A sum of squares for a Heisenberg magnet on an infinite strip of fused hexagons

Site i has spin sᵢ and spin vector Sᵢ (ħ = 1). H is the sum of h over all shifts of the site numbers by multiples of 4. Enclose the ground-state energy per cell, e₀, for
  (a) h = 3S₁·S₂ + S₁·S₃ + S₂·S₄ + 2S₃·S₅ + 2S₄·S₆, with all spins 1/2
  (b) h = S₁·S₂ + S₁·S₃ + S₂·S₄ + 2S₃·S₅ + 2S₄·S₆, with all spins 1/2

Bounds are rounded outwards (lower ones down, upper ones up). Percentages come from the rounded numbers as printed.

(a) The aim is to write the energy as a constant plus squares A†A, whose means cannot be negative. Write [i j] for 4Sᵢ·Sⱼ. For spins ½, [i j]² = 3 − 2[i j] and [i j][j k] + [j k][i j] = 2[i k]. H is unchanged by shifts. Average the ground state over them, and write ≃ between operators that then have equal means. Let K = 4h = 3[1 2] + [1 3] + [2 4] + 2[3 5] + 2[4 6], and take
  A₁ = 8 + 2[3 5] + [5 6] + [5 7]
    A₁² = 82 + 24[3 5] + 14[5 6] + 14[5 7] + 4[3 6] + 4[3 7] + 2[6 7] ≃ 82 + 24[3 5] + 14[1 2] + 14[1 3] + 4[3 6] + 4[3 7] + 2[2 3]
  A₂ = 4[4 5] + [5 6] − 2[5 8]
    A₂² = 63 − 32[4 5] + 8[4 6] − 16[4 8] − 2[5 6] − 4[6 8] − 8[5 8] ≃ 63 − 32[4 5] + 8[4 6] − 16[4 8] − 2[1 2] − 4[2 4] − 8[1 4]
  A₃ = 9 + 2[4 6] + 2[5 6] + [6 8]
    A₃² = 108 + 28[4 6] + 28[5 6] + 16[6 8] + 8[4 5] + 4[4 8] + 4[5 8] ≃ 108 + 28[4 6] + 28[1 2] + 16[2 4] + 8[4 5] + 4[4 8] + 4[1 4]
Let W = 5A₁² + A₂² + 4A₃², and compare it with the energy term by term:
operator | coefficient in W | in 60K
[1 2] | 5·14 − 2 + 4·28 = 180 | 180
[1 3] | 5·14 = 70 | 60
[2 4] | −4 + 4·16 = 60 | 60
[3 5] | 5·24 = 120 | 120
[4 6] | 8 + 4·28 = 120 | 120
[3 6] | 5·4 = 20 | 0
[3 7] | 5·4 = 20 | 0
[2 3] | 5·2 = 10 | 0
[4 5] | −32 + 4·8 = 0 | 0
[4 8] | −16 + 4·4 = 0 | 0
[1 4] | −8 + 4·4 = 8 | 0
1 | 5·82 + 63 + 4·108 = 905 | 0
So 60K ≃ W − 905 − 10[1 3] − 20[3 6] − 20[3 7] − 10[2 3] − 8[1 4]. As ⟨W⟩ ≥ 0 and each bracket is −3 or 1, 4e₀ ≥ (−905 − 10 − 20 − 20 − 10 − 8)/60 = −973/60 ≥ −16.2167.

For an upper bound, take the state, repeated every four sites, with
  S₄ + S₅ (spin 1) and S₃ + S₆ (spin 1) coupled to spin 0, with scalar product −2
In a group of sites at its largest spin p, Sᵢ acts as sᵢ/p times the group's spin, and an inner bond gives sᵢsⱼ. A bond between separate factors of the state gives ⟨Sᵢᶻ⟩⟨Sⱼᶻ⟩. This gives ⟨h⟩ = 3·(−1/2) + 2·(−1/2) + 2·(−1/2) = −7/2 = −3.5.

Hence −4.0542 ≤ e₀ ≤ −3.5, a gap of 16% of the trial energy's depth below the spectrum's mean (at 0). A ring of 12 sites gives −3.739 (uncertified).

(b) Average as before. Let K = 4h = [1 2] + [1 3] + [2 4] + 2[3 5] + 2[4 6], and take
  A₁ = 7 + 2[3 5] + [5 7]
    A₁² = 64 + 20[3 5] + 12[5 7] + 4[3 7] ≃ 64 + 20[3 5] + 12[1 3] + 4[3 7]
  A₂ = 7 + 2[4 6] + [5 6] + [6 8]
    A₂² = 67 + 20[4 6] + 12[5 6] + 12[6 8] + 4[4 5] + 4[4 8] + 2[5 8] ≃ 67 + 20[4 6] + 12[1 2] + 12[2 4] + 4[4 5] + 4[4 8] + 2[1 4]
Let W = A₁² + A₂²:
operator | in W | in 12K
[1 2] | 12 | 12
[1 3] | 12 | 12
[2 4] | 12 | 12
[3 5] | 20 | 24
[4 6] | 20 | 24
[3 7] | 4 | 0
[4 5] | 4 | 0
[4 8] | 4 | 0
[1 4] | 2 | 0
1 | 64 + 67 = 131 | 0
So 12K ≃ W − 131 + 4[3 5] + 4[4 6] − 4[3 7] − 4[4 5] − 4[4 8] − 2[1 4]. Thus 4e₀ ≥ (−131 − 12 − 12 − 4 − 4 − 4 − 2)/12 = −169/12 ≥ −14.0834.

For an upper bound, take the state, repeated every four sites, with
  the singlets S₃·S₅ = S₄·S₆ = −3/4
This gives ⟨h⟩ = 2·(−3/4) + 2·(−3/4) = −3.

Hence −3.5209 ≤ e₀ ≤ −3, a gap of 17% of the trial energy's depth below the spectrum's mean (at 0). A ring of 12 sites gives −3.190.